Adding strictly correlated electrons to 9 sites of a triangular lattice

A finite lattice model has any number of electrons, at most one per site. Along two unit vectors at 60°, the sites are A (0,0), B (1,0), C (0,1), D (6,0), E (5,1), F (6,1), G (7,1), H (5,2), J (6,2):

  A B         D
   C         E F G
              H J

The screened pair energy 120 exp(−r/3)/r is rounded to w = 86, 39, 31, 6, 5, 4, 3, 3, 2, 2, 2, 2, 1 at squared distances r² = 1, 3, 4, 21, 25, 28, 31, 36, 39, 43, 49, 52, 57. For 0 ≤ x ≤ 0.8 the mean occupations are ρ = A x, B 0.1 + x, C 0.1 + x, D 0.7, E 0.8, F 0.6, G 0.2 + x, H 0.7, J 0.4. A plan is a mixture of configurations (lists of occupied sites) with these means, and V(x) is the least mean repulsion of any plan.

The pair energies are
   B  C D  E  F  G  H  J
A 86 86 3  3  2  1  2  2
B    86 5  6  3  2  4  2
C       3  5  3  2  3  2
D         86 86 39 39 31
E            86 31 86 39
F               86 86 86
G                  39 86
H                     86

Lower bounds. For a potential u on the sites, let c be the least of repulsion minus summed u over the 512 configurations. Averaging over a plan gives V(x) ≥ c + Σ u_i ρ_i(x), a line of slope u_A + u_B + u_C + u_G. Each u below is optimal at the stated x, and a configuration that attains c is in brackets.
1. At x = 0, u = (7, 11, 9, 203, 250, 258, 117, 211, 164) has c = 218 − 679 = −461 (ADFH) and Σuρ = 735.6 + 144x, so V ≥ 274.6 + 144x.
2. At x = 0.8, u = (181, 189, 185, 258, 300, 349, 245, 257, 246) has c = 617 − 1615 = −998 (ABCDEGH) and Σuρ = 994.7 + 800x, so V ≥ −3.3 + 800x.
3. Lines 1 and 2 cross at x ≈ 0.42, where u = (94, 101, 98, 210, 251, 303, 200, 248, 239) has c = 523 − 1197 = −674 (ABEFGH) and Σuρ = 858.7 + 493x, so V ≥ 184.7 + 493x.
4. Lines 1 and 3 cross at x ≈ 0.26, where u = (9, 16, 13, 208, 256, 301, 158, 254, 205) has c = 329 − 885 = −556 (ADEGH) and Σuρ = 825.3 + 196x, so V ≥ 269.3 + 196x.
5. Lines 2 and 3 cross at x ≈ 0.61, where u = (180, 186, 184, 218, 259, 311, 207, 255, 246) has c = 666 − 1541 = −875 (ABCDFGH) and Σuρ = 901.7 + 757x, so V ≥ 26.7 + 757x.
6. Lines 1 and 4 cross at x ≈ 0.10, where u = (9, 15, 13, 207, 256, 300, 157, 253, 204) has c = 329 − 882 = −553 (ADEGH) and Σuρ = 822.6 + 194x, so V ≥ 269.6 + 194x.
7. Lines 3 and 4 cross at x ≈ 0.28, where u = (91, 98, 95, 208, 256, 301, 158, 254, 205) has c = 329 − 967 = −638 (ADEGH) and Σuρ = 841.7 + 442x, so V ≥ 203.7 + 442x.
8. Lines 3 and 5 cross at x ≈ 0.60, where u = (96, 102, 99, 211, 251, 303, 199, 247, 238) has c = 526 − 1201 = −675 (ABDEFJ) and Σuρ = 858.3 + 496x, so V ≥ 183.3 + 496x.
9. Lines 2 and 5 cross at x ≈ 0.70, where u = (180, 187, 185, 218, 260, 311, 207, 256, 246) has c = 666 − 1544 = −878 (ABCDFGH) and Σuρ = 903.4 + 759x, so V ≥ 25.4 + 759x.
10. Lines 3 and 7 cross at x ≈ 0.37, where u = (93, 100, 97, 209, 249, 302, 168, 247, 207) has c = 329 − 966 = −637 (ADEGH) and Σuρ = 835.7 + 458x, so V ≥ 198.7 + 458x.
11. Lines 3 and 8 cross at x ≈ 0.47, where u = (95, 101, 99, 210, 251, 303, 200, 248, 239) has c = 523 − 1198 = −675 (ABEFGH) and Σuρ = 858.8 + 495x, so V ≥ 183.8 + 495x.
12. Lines 7 and 10 cross at x ≈ 0.31, where u = (92, 99, 96, 208, 248, 301, 167, 246, 206) has c = 329 − 961 = −632 (ADEGH) and Σuρ = 832.1 + 454x, so V ≥ 200.1 + 454x.

Upper bounds. At both ends, and wherever the highest line changes, a plan attains it:
x = 0: 0.2 DEGH + 0.2 EFH + 0.1 BEFJ + 0.1 CDFH + 0.1 DEFJ + 0.1 DEHJ + 0.1 DEJ + 0.1 DFH costs 0.2·320 + 0.2·258 + 0.1·222 + 0.1·220 + 0.1·414 + 0.1·367 + 0.1·156 + 0.1·211 = 274.6.
Lines 1 and 6, x = 5/50 = 0.1: 0.3 DEGH + 0.2 BEFJ + 0.2 CDFH + 0.1 AEFH + 0.1 DEFJ + 0.1 DEHJ costs 0.3·320 + 0.2·222 + 0.2·220 + 0.1·265 + 0.1·414 + 0.1·367 = 289.
Lines 6 and 4, x = 0.3/2 = 0.15: 0.2 BEFJ + 0.2 CDFH + 0.2 DEGH + 0.1 ADEGH + 0.1 DEFJ + 0.05 AEFGH + 0.05 BEFH + 0.05 CDEHJ + 0.05 DEHJ costs 0.2·222 + 0.2·220 + 0.2·320 + 0.1·329 + 0.1·414 + 0.05·422 + 0.05·271 + 0.05·380 + 0.05·367 = 298.7.
Lines 4 and 7, x = 65.6/246 = 4/15: 4/15 ADEGH + 0.2 BEFJ + 2/15 CDFH + 0.1 BEFGH + 0.1 CDEFJ + 0.1 CDEGH + 1/15 BDFHJ + 1/30 CDEHJ costs (4/15)·329 + 0.2·222 + (2/15)·220 + 0.1·429 + 0.1·427 + 0.1·333 + (1/15)·428 + (1/30)·380 = 9647/30.
Lines 7 and 12, x = 3.6/12 = 0.3: 0.3 ADEGH + 0.2 BEFJ + 0.1 BCDFH + 0.1 BEFGH + 0.1 CDEFJ + 0.1 CDEGH + 0.1 CDFHJ costs 0.3·329 + 0.2·222 + 0.1·318 + 0.1·429 + 0.1·427 + 0.1·333 + 0.1·425 = 336.3.
Lines 12 and 10, x = 1.4/4 = 0.35: 0.35 ADEGH + 0.2 BCEFJ + 0.1 BDFHJ + 0.1 BEFGH + 0.1 CDEFJ + 0.05 BCDFH + 0.05 CDEGH + 0.05 CDFGH costs 0.35·329 + 0.2·318 + 0.1·428 + 0.1·429 + 0.1·427 + 0.05·318 + 0.05·333 + 0.05·386 = 359.
Lines 10 and 3, x = 14/35 = 0.4: 0.4 ADEGH + 0.2 BCEFJ + 0.1 BCDFGH + 0.1 BCDFHJ + 0.1 BEFGH + 0.1 CDEFJ costs 0.4·329 + 0.2·318 + 0.1·486 + 0.1·525 + 0.1·429 + 0.1·427 = 381.9.
Lines 3 and 11, x = 0.9/2 = 0.45: 0.3 ADEGH + 0.15 ABEFGH + 0.15 BCEFJ + 0.1 BCDFGH + 0.1 BCDFHJ + 0.1 CDEFJ + 0.05 BCDEGJ + 0.05 CDEGH costs 0.3·329 + 0.15·523 + 0.15·318 + 0.1·486 + 0.1·525 + 0.1·427 + 0.05·425 + 0.05·333 = 406.55.
Lines 11 and 8, x = 0.5: 0.2 ABEFGH + 0.2 ADEGH + 0.1 ACDEGH + 0.1 BCDEGJ + 0.1 BCDFGH + 0.1 BCDFHJ + 0.1 BCEFJ + 0.1 CDEFJ costs 0.2·523 + 0.2·329 + 0.1·428 + 0.1·425 + 0.1·486 + 0.1·525 + 0.1·318 + 0.1·427 = 431.3.
Lines 8 and 5, x = 156.6/261 = 0.6: 0.3 ABEFGH + 0.2 ACDEGH + 0.2 BCDEGJ + 0.1 ACDFGH + 0.1 BCDEFJ + 0.1 BCDFHJ costs 0.3·523 + 0.2·428 + 0.2·425 + 0.1·480 + 0.1·529 + 0.1·525 = 480.9.
Lines 5 and 9, x = 1.3/2 = 0.65: 0.25 ABEFGH + 0.2 BCDEGJ + 0.15 ABCDFGH + 0.15 ACDEGH + 0.1 BCDEFJ + 0.05 ACDEGHJ + 0.05 ACEFGH + 0.05 BCDFHJ costs 0.25·523 + 0.2·425 + 0.15·666 + 0.15·428 + 0.1·529 + 0.05·674 + 0.05·521 + 0.05·525 = 518.75.
Lines 9 and 2, x = 28.7/41 = 0.7: 0.2 ABCDFGH + 0.2 ABEFGH + 0.2 BCDEGJ + 0.1 ABCEFGH + 0.1 ACDEGH + 0.1 ACDEGHJ + 0.1 BCDEFJ costs 0.2·666 + 0.2·523 + 0.2·425 + 0.1·708 + 0.1·428 + 0.1·674 + 0.1·529 = 556.7.
x = 0.8: 0.2 ABCDEGJ + 0.2 ABCDFGH + 0.2 ABCEFGH + 0.1 ABEFGH + 0.1 ACDEFGH + 0.1 BCDEGHJ + 0.1 BCDEGJ costs 0.2·606 + 0.2·666 + 0.2·708 + 0.1·523 + 0.1·777 + 0.1·682 + 0.1·425 = 636.7.
Mixing neighbouring plans attains it in between, so V is exact throughout. Its greatest sag below its end-to-end chord is 74.09, and relative to that the largest gap was 78% with 2 lines, 11% with 3, 6.0% with 4 to 6, 1.3% with 7 to 9 and 0.20% with 10 or 11.

At a kink two potentials are optimal, so their difference stops a combination of counts n from fluctuating:
x | slope | in every optimal plan
0.1 | 144 → 194 | 21n(FH) + 20n(GJ) + 3n(E) + 2n(BCD) + n(A) = 46, and also n(CE) = 1
0.15 | 194 → 196 | n(BDFGHJ) = 3
4/15 | 196 → 442 | n(ABC) = 1
0.3 | 442 → 454 | 9n(G) + n(ABCJ) − 8n(EH) = −6, and also n(ABCGJ) = 2
0.35 | 454 → 458 | n(ABCDEFGHJ) = 5
0.4 | 458 → 493 | 32n(GJ) + 2n(E) + n(ABCDFH) = 37, and also n(GJ) = 1
0.45 | 493 → 495 | n(AC) = 1
0.5 | 495 → 496 | n(ABD) − n(GHJ) = 0
0.6 | 496 → 757 | 85n(C) + 84n(AB) + 8n(EFGHJ) + 7n(D) = 200, and also n(ABC) = 2
0.65 | 757 → 759 | n(BCEH) = 3
0.7 | 759 → 800 | 40n(DE) + 38n(FG) + 2n(B) + n(AH) = 120, and also n(ABDE) = 3
For any bias b between 496 and 757, V(x) − bx is least at x = 0.6. Of the slope's overall rise of 656, the kinks where the total number is sharp carry 50 at x = 0.1 (four electrons), 4 at x = 0.35 (five electrons) and 261 at x = 0.6 (six electrons).